Magnetization curves of an Ising model on the Cairo pentagonal lattice, with J₁, J₂, J₃ and J₆

The infinite Cairo pentagonal lattice has sites (0,0), (4,4) of type A and (1,−3), (−3,−1), (3,1), (−1,3) of type B, repeated with periods (8,0) and (0,8), with metric R² = x² + y². Each site has a spin σ = ±1, and H = Σ J σᵢσⱼ, counting each pair once, with couplings labelled by symmetry class.

class | R² | example | pairs per site
1 | 8 | (5,−1) to (3,1), B–B | 1/3
2 | 10 | (0,0) to (3,1), A–B | 4/3
3 | 20 | (3,1) to (−1,3), B–B | 4/3
6 | 40 | (−3,−1) to (3,1), B–B | 2/3

Bound the least energy per site E₀ at each magnetization M from 0 to 1, for (J₁, J₂, J₃, J₆) = (5, 1, −1, −1), (5, 1, 4, 3), (3, 1, 3, 1), (8, 5, 3, 2) and (6, 5, 2, −1).

With spatial averages M = ⟨σ⟩ and C = ⟨σᵢσⱼ⟩, the energy per site is E = (1/3)J₁C₁ + (4/3)J₂C₂ + (4/3)J₃C₃ + (2/3)J₆C₆. An inequality that holds in every state of a small cluster can be averaged over all the cluster's symmetry images. That makes it a linear constraint on these moments in any configuration, periodic or not. Below, a, b, c, … are the values on a cluster's sites, in order, and brackets give the classes of their pairs. Coexisting domains of two structures attain the chord between their points (M, E). Kanamori's method proves a chord to be E₀ by writing E minus the chord as a sum of nonnegative terms. Overall M = (M_A + 2M_B)/3.

For (5, 1, −1, −1), E = (5/3)C₁ + (4/3)C₂ − (4/3)C₃ − (2/3)C₆. A search of periodic cells suggests these structures, with moments (M_A, M_B, C₁, C₂, C₃, C₆):
I: σ = +1 only at (5,−1), (0,0), (−5,1), (7,3), (1,5), with periods (8,8), (8,−8) (12-site cell); (−1/2, 0, −1, −1/2, 0, 1); M = −1/6, E = −3
II: σ = −1 only at (5,−1), (0,0), (−5,1), (7,3), (1,5), with periods (8,8), (8,−8) (12-site cell); (1/2, 0, −1, −1/2, 0, 1); M = 1/6, E = −3
III: σ = −1 only at (1,−3), (−3,−1), (3,1), (−1,3), with periods (8,8), (8,−8) (12-site cell); (1, 0, −1, 0, 0, 1); M = 1/3, E = −7/3
IV: σ = +1 everywhere; (1, 1, 1, 1, 1, 1); M = 1, E = 1

On the right triangle a (0,0), b (3,1), c (−1,3) [types ABB; ab, ac in class 2; bc in 3], ⟨(a+b+c)²⟩ = 3 + 4C₂ + 2C₃ ≥ 1, as the sum is odd, so L₁ = 1 + 2C₂ + C₃ ≥ 0.
On the triangle a (3,1), b (−1,3), c (1,5) [types BBB; bc in 1; ab, ac in 3], (b+c−a)² ≥ 1 gives L₂ = 1 + C₁ − 2C₃ ≥ 0.
Chord I–II is exact, as E + 3 = (2/3)L₁ + L₂ + (2/3)(1 + C₁) + (2/3)(1 − C₆) ≥ 0.
On (0,0), (3,1) [types AB; in class 2], L₃ = ⟨(1−a)(1−b)⟩ = 1 − M_A − M_B + C₂ ≥ 0.
On (5,−1), (3,1) [types BB; in class 1], L₄ = ⟨(1−a)(1−b)⟩ = 1 − 2M_B + C₁ ≥ 0.
Chord II–III is exact, as E − (4M − 11/3) = (2/3)L₂ + (4/3)L₃ + (2/3)L₄ + (1/3)(1 + C₁) + (2/3)(1 − C₆) ≥ 0.
Chord III–IV is exact, as E − (5M − 4) = (2/3)L₂ + (4/3)L₃ + L₄ + (1/3)(1 − M_A) + (2/3)(1 − C₆) ≥ 0.

So in a field, with energy E − hM, M = 1/6 for 0 < h < 4, M = 1/3 for 4 < h < 5 and M = 1 for h > 5. A linear program at fixed M also bounds E₀, starting from the range that the one-site moments leave each term alone (Fréchet's inequalities). The table gives its bound at the M of II and III as larger clusters are admitted, and the worst gap there, relative to the 109/36 by which II beats a random arrangement with the same M, which has E = 1/36.

M | 1/6 | 1/3 | gap
each term alone (Fréchet) | −13/3 | −11/3 | 44%
plus L on ≤ 3 sites | −3 | −7/3 | 0

For (5, 1, 4, 3), E = (5/3)C₁ + (4/3)C₂ + (16/3)C₃ + 2C₆. The candidates are:
V: σ = +1 only where y ≡ 3 mod 4 (6-site cell); (−1, 0, −1, 0, 0, −1); M = −1/3, E = −11/3
VI: σ = −1 only where y ≡ 1 mod 4 (6-site cell); (1, 0, −1, 0, 0, −1); M = 1/3, E = −11/3
VII: σ = −1 only where y ≡ 1 mod 6 (18-site cell); (1, 1/3, −1/3, 1/3, −1/3, 1/3); M = 5/9, E = −11/9
VIII: σ = −1 only where x ≡ 7 mod 8 (6-site cell); (1, 1/2, 0, 1/2, 0, 0); M = 2/3, E = 2/3
IV: M = 1, E = 31/3

On (−3,−1), (0,0), (3,1) [types BAB; ab, bc in 2; ac in 6], (a+b+c)² ≥ 1 gives L₅ = 1 + 2C₂ + C₆ ≥ 0.
On the sites of L₂, (a+b+c)² ≥ 1 gives L₆ = 1 + C₁ + 2C₃ ≥ 0.
On the square a (1,−3), b (−3,−1), c (3,1), d (−1,3) [types BBBB; ab, ac, bd, cd in 3; ad, bc in 6], ⟨(a+b+c+d−1)²⟩ = 5 − 8M_B + 8C₃ + 4C₆ ≥ 1, so L₇ = 1 − 2M_B + 2C₃ + C₆ ≥ 0.
On the sites of L₇, ⟨(a+b+c+d+1)²⟩ = 5 + 8M_B + 8C₃ + 4C₆ ≥ 1, so L₈ = 1 + 2M_B + 2C₃ + C₆ ≥ 0.
Chord V–VI is exact, as E + 11/3 = (2/3)L₅ + (4/3)L₆ + (2/3)L₇ + (2/3)L₈ + (1/3)(1 + C₁) ≥ 0.
Chord VI–VII is exact, as E − (11M − 22/3) = (4/3)L₃ + L₄ + (2/3)L₆ + 2L₇ + (7/3)(1 − M_A) ≥ 0.
On (3,1), (−1,3) [types BB; in class 3], L₉ = ⟨(1−a)(1−b)⟩ = 1 − 2M_B + C₃ ≥ 0.
Chord VII–VIII is exact, as E − (17M − 32/3) = (4/3)L₃ + (5/3)L₄ + 2L₇ + (4/3)L₉ + (13/3)(1 − M_A) ≥ 0.
On (−3,−1), (3,1) [types BB; in class 6], L₁₀ = ⟨(1−a)(1−b)⟩ = 1 − 2M_B + C₆ ≥ 0.
Chord VIII–IV is exact, as E − (29M − 56/3) = (4/3)L₃ + (5/3)L₄ + (16/3)L₉ + 2L₁₀ + (25/3)(1 − M_A) ≥ 0.
So M = 1/3 for 0 < h < 11, M = 5/9 for 11 < h < 17, M = 2/3 for 17 < h < 29 and M = 1 for h > 29. At M = 1/3 the linear program's bound, with Fréchet's inequalities always kept, drops from −11/3 to −5 without L₆ and −4 without L₇. No other single L matters there.

For (3, 1, 3, 1), E = C₁ + (4/3)C₂ + 4C₃ + (2/3)C₆. The candidates are:
IX: σ = −1 only where x ≡ 1, 4, 7 mod 8 (6-site cell); (0, 0, 1, 0, −1, 1); M = 0, E = −7/3
X: σ = −1 only where x − y ≡ 2 mod 4 (6-site cell); (1, 0, 1, 0, −1, 1); M = 1/3, E = −7/3
VII: M = 5/9, E = −1
VIII: M = 2/3, E = 2/3
IV: M = 1, E = 7

Chord IX–X is exact, as E + 7/3 = (2/3)L₁ + L₆ + (1/3)L₇ + (1/3)L₈ ≥ 0.
Chord X–VII is exact, as E − (6M − 13/3) = (4/3)L₃ + L₆ + (2/3)L₇ + (2/3)L₉ + (2/3)(1 − M_A) ≥ 0.
Chord VII–VIII is exact, as E − (15M − 28/3) = (4/3)L₃ + L₄ + (2/3)L₇ + (8/3)L₉ + (11/3)(1 − M_A) ≥ 0.
Chord VIII–IV is exact, as E − (19M − 12) = (4/3)L₃ + L₄ + 4L₉ + (2/3)L₁₀ + 5(1 − M_A) ≥ 0.
So M = 1/3 for 0 < h < 6, M = 5/9 for 6 < h < 15, M = 2/3 for 15 < h < 19 and M = 1 for h > 19. At M = 5/9 the linear program's bound drops from −1 to −13/9 without L₇. No other single L matters there.

For (8, 5, 3, 2), E = (8/3)C₁ + (20/3)C₂ + 4C₃ + (4/3)C₆. The candidates are:
XI: σ = −1 only at (1,−3), (5,−1), (0,0), (−5,1), (4,4), (1,5), with periods (8,8), (8,−8) (12-site cell); (0, 0, −1, −1/2, 0, 0); M = 0, E = −6
XII: σ = −1 only at (7,−5), (5,−1), (0,0), (−5,1), (11,1), (7,3), (−12,4), (1,5), (−3,7), (1,13), with periods (8,8), (16,−16) (24-site cell); (1/2, 0, −1, −1/2, 0, 1/2); M = 1/6, E = −16/3
VI: M = 1/3, E = −4
VII: M = 5/9, E = 4/9
VIII: M = 2/3, E = 10/3
IV: M = 1, E = 44/3

On the centred square a (1,−3), b (−3,−1), c (0,0), d (3,1), e (−1,3) [types BBABB; ac, bc, cd, ce in 2; ab, ad, be, de in 3; ae, bd in 6], ⟨(a+b+2c+d+e−1)²⟩ = 9 − 4M_A − 8M_B + 16C₂ + 8C₃ + 4C₆ ≥ 1, so L₁₁ = 2 − M_A − 2M_B + 4C₂ + 2C₃ + C₆ ≥ 0.
Chord XI–XII is exact, as E − (4M − 6) = (2/3)L₁ + (1/3)L₆ + (4/3)L₁₁ + (7/3)(1 + C₁) ≥ 0.
Chord XII–VI is exact, as E − (8M − 20/3) = (4/3)L₃ + (2/3)L₄ + (2/3)L₆ + (4/3)L₁₁ + (4/3)(1 + C₁) ≥ 0.
Chord VI–VII is exact, as E − (20M − 32/3) = (20/3)L₃ + 2L₄ + (2/3)L₆ + (4/3)L₇ ≥ 0.
Chord VII–VIII is exact, as E − (26M − 14) = (20/3)L₃ + (8/3)L₄ + (4/3)L₇ + (4/3)L₉ + 2(1 − M_A) ≥ 0.
Chord VIII–IV is exact, as E − (34M − 58/3) = (20/3)L₃ + (8/3)L₄ + 4L₉ + (4/3)L₁₀ + (14/3)(1 − M_A) ≥ 0.
So M = 0 for 0 < h < 4, M = 1/6 for 4 < h < 8, M = 1/3 for 8 < h < 20, M = 5/9 for 20 < h < 26, M = 2/3 for 26 < h < 34 and M = 1 for h > 34. At M = 0 the linear program's bound drops from −6 to −19/3 without L₁ and −19/3 without L₆. No other single L matters there.

For (6, 5, 2, −1), E = 2C₁ + (20/3)C₂ + (8/3)C₃ − (2/3)C₆. The candidates are:
I: M = −1/6, E = −6
II: M = 1/6, E = −6
XIII: σ = −1 only where x + y ≡ 0, 6, 10 mod 16 (12-site cell); (0, 1/2, 0, −1/2, 0, 1); M = 1/3, E = −4
XIV: σ = −1 only where x + y ≡ 2, 14 mod 16 (12-site cell); (1, 1/2, 0, 1/2, 0, 1); M = 2/3, E = 8/3
IV: M = 1, E = 32/3

Chord I–II is exact, as E + 6 = (10/3)L₁ + (1/3)L₂ + (5/3)(1 + C₁) + (2/3)(1 − C₆) ≥ 0.
On a (1,−3), b (−5,1), c (3,1), d (−1,3), e (1,5) [types BBBBB; de in 1; ac, bd, cd, ce in 3; ad in 6; ab, be in a further class 7, with R² = 52; ae, bc in a further class 9, with R² = 64], ⟨(b+c+2d+e−a−1)²⟩ = 9 − 8M_B + 4C₁ + 8C₃ − 4C₆ ≥ 1, so L₁₂ = 2 − 2M_B + C₁ + 2C₃ − C₆ ≥ 0.
Chord II–XIII is exact, as E − (12M − 8) = (4/3)L₁ + 4L₃ + (4/3)L₄ + (2/3)L₁₂ ≥ 0.
Chord XIII–XIV is exact, as E − (20M − 32/3) = (20/3)L₃ + (4/3)L₄ + (4/3)L₉ + (2/3)L₁₂ ≥ 0.
Chord XIV–IV is exact, as E − (24M − 40/3) = (20/3)L₃ + 2L₄ + (8/3)L₉ + (4/3)(1 − M_A) + (2/3)(1 − C₆) ≥ 0.
So M = 1/6 for 0 < h < 12, M = 1/3 for 12 < h < 20, M = 2/3 for 20 < h < 24 and M = 1 for h > 24. At M = 1/6 the linear program's bound drops from −6 to −19/3 without L₁. No other single L matters there.

The searches whose results were kept took 0.01 s, with candidate clusters and inequalities already listed.